A renormalized lower bound for the spin-½ XXZ chain with off-diagonal exchange

Each site n ∈ ℤ has a spin Sₙ of length ½ (ħ = 1), and

H = Σₙ [SˣₙSˣₙ₊₁ + SʸₙSʸₙ₊₁ + 1.5 SᶻₙSᶻₙ₊₁ + SᶻₙSˣₙ₊₁ + SˣₙSᶻₙ₊₁].

Bound the ground-state energy per site, e, by consistent marginals that a matrix-product tensor compresses.

Bounds are rounded outwards (lower ones down, upper ones up). Gaps come from the printed numbers.

Turning every second spin by π about y makes the summand −SˣₙSˣₙ₊₁ + SʸₙSʸₙ₊₁ − 1.5 SᶻₙSᶻₙ₊₁ − SᶻₙSˣₙ₊₁ − SˣₙSᶻₙ₊₁, and all below is in that frame. Take the matrix-product state with A(↑) = [[20, −3], [−3, −2]] and A(↓) = [[7, 7], [7, −1]]. On the entries 11, 12, 22 of a symmetric M, its transfer map M → ΣAMAᵀ is [[449, −22, 58], [−11, 11, −1], [58, −2, 5]], with leading eigenvalue 457.00. Contracting with the fixed point [[0.886, −0.022], [−0.022, 0.114]] (shown rounded) on both sides gives ⟨SˣₙSˣₙ₊₁⟩ = 0.12045, ⟨SʸₙSʸₙ₊₁⟩ = −0.06276, ⟨SᶻₙSᶻₙ₊₁⟩ = 0.17325, ⟨SᶻₙSˣₙ₊₁⟩ = 0.08330 and ⟨SˣₙSᶻₙ₊₁⟩ = 0.08330, so e ≤ −0.6096. Bond dimension χ = 32 gives e ≤ −0.610800. The best product state found has −0.570194, which puts the correlation energy at about 0.040606. Gaps to −0.610800, in brackets below, are fractions of that.

Minimizing the energy over density matrices of a window whose left and right marginals agree gives e ≥ −0.87501 on 2 sites (651%), −0.645 on 3 (84%), −0.645 on 4 (84%), −0.6196 on 5 (22%), −0.6196 on 6 (22%) and −0.6137 on 7 (7.1%), the last in 2 s.

Beyond six sites, keep only ω = (1⊗W⊗1)ρ(1⊗W⊗1)ᵀ, of side 4χ², where W sends the inner spins to the product of their matrices: ↑↑ → [[409, −54], [−54, 13]], ↑↓ → [[119, 143], [−35, −19]], ↓↑ → [[119, −35], [143, −19]], ↓↓ → [[98, 42], [42, 50]], and so on. If R and L multiply in one more spin's matrix on the right and on the left, the next length's ω′ ⪰ 0 has tr_right ω′ = (1⊗R)ω(1⊗R)ᵀ and tr_left ω′ = (L⊗1)ω(L⊗1)ᵀ. The true state meets all these conditions whatever the tensor, so each entry below is a lower bound on e. A column ends when it stalls, closes the gap or grows costly.

sites | side of ρ | the tensor above | a χ = 3 tensor with energy −0.610759 | a χ = 4 tensor with energy −0.610787
8 | 256 | −0.6137 (7.1%), 0.1 s | −0.6137 (7.1%), 0.4 s | −0.6137 (7.1%), 3 s
12 | 4096 | −0.6128 (4.9%), 0.3 s | −0.61127 (1.2%), 1 s | −0.61122 (1.0%), 14 s
16 | 65536 | −0.6128 (4.9%), 0.4 s | −0.61101 (0.52%), 2 s | −0.61092 (0.30%), 29 s
24 | 2²⁴ | not run | −0.61099 (0.47%), 4 s | −0.610876 (0.19%), 56 s
32 | 2³² | not run | −0.61099 (0.47%), 6 s | not run

Compression leaves a gap of 0.000076 at best in this table, 38 times smaller than the 0.002900 of seven full sites. A random χ = 2 tensor gives −0.6124 (3.9%) on 12 sites, which beats the tensor above there. Altogether −0.610876 ≤ e ≤ −0.610800. The lower bound comes from the table's entry for 24 sites and χ = 4, and the upper from the state with χ = 32, by separate certificates that are not printed.

uncertified mean, in the turned frame | optimum on 24 sites, χ = 4 | a trial state of large χ
SˣₙSˣₙ₊₁ | 0.1278 | 0.1276
SʸₙSʸₙ₊₁ | −0.0674 | −0.0670
SᶻₙSᶻₙ₊₁ | 0.1685 | 0.1685
SᶻₙSˣₙ₊₁ | 0.0815 | 0.0817
SˣₙSᶻₙ₊₁ | 0.0815 | 0.0817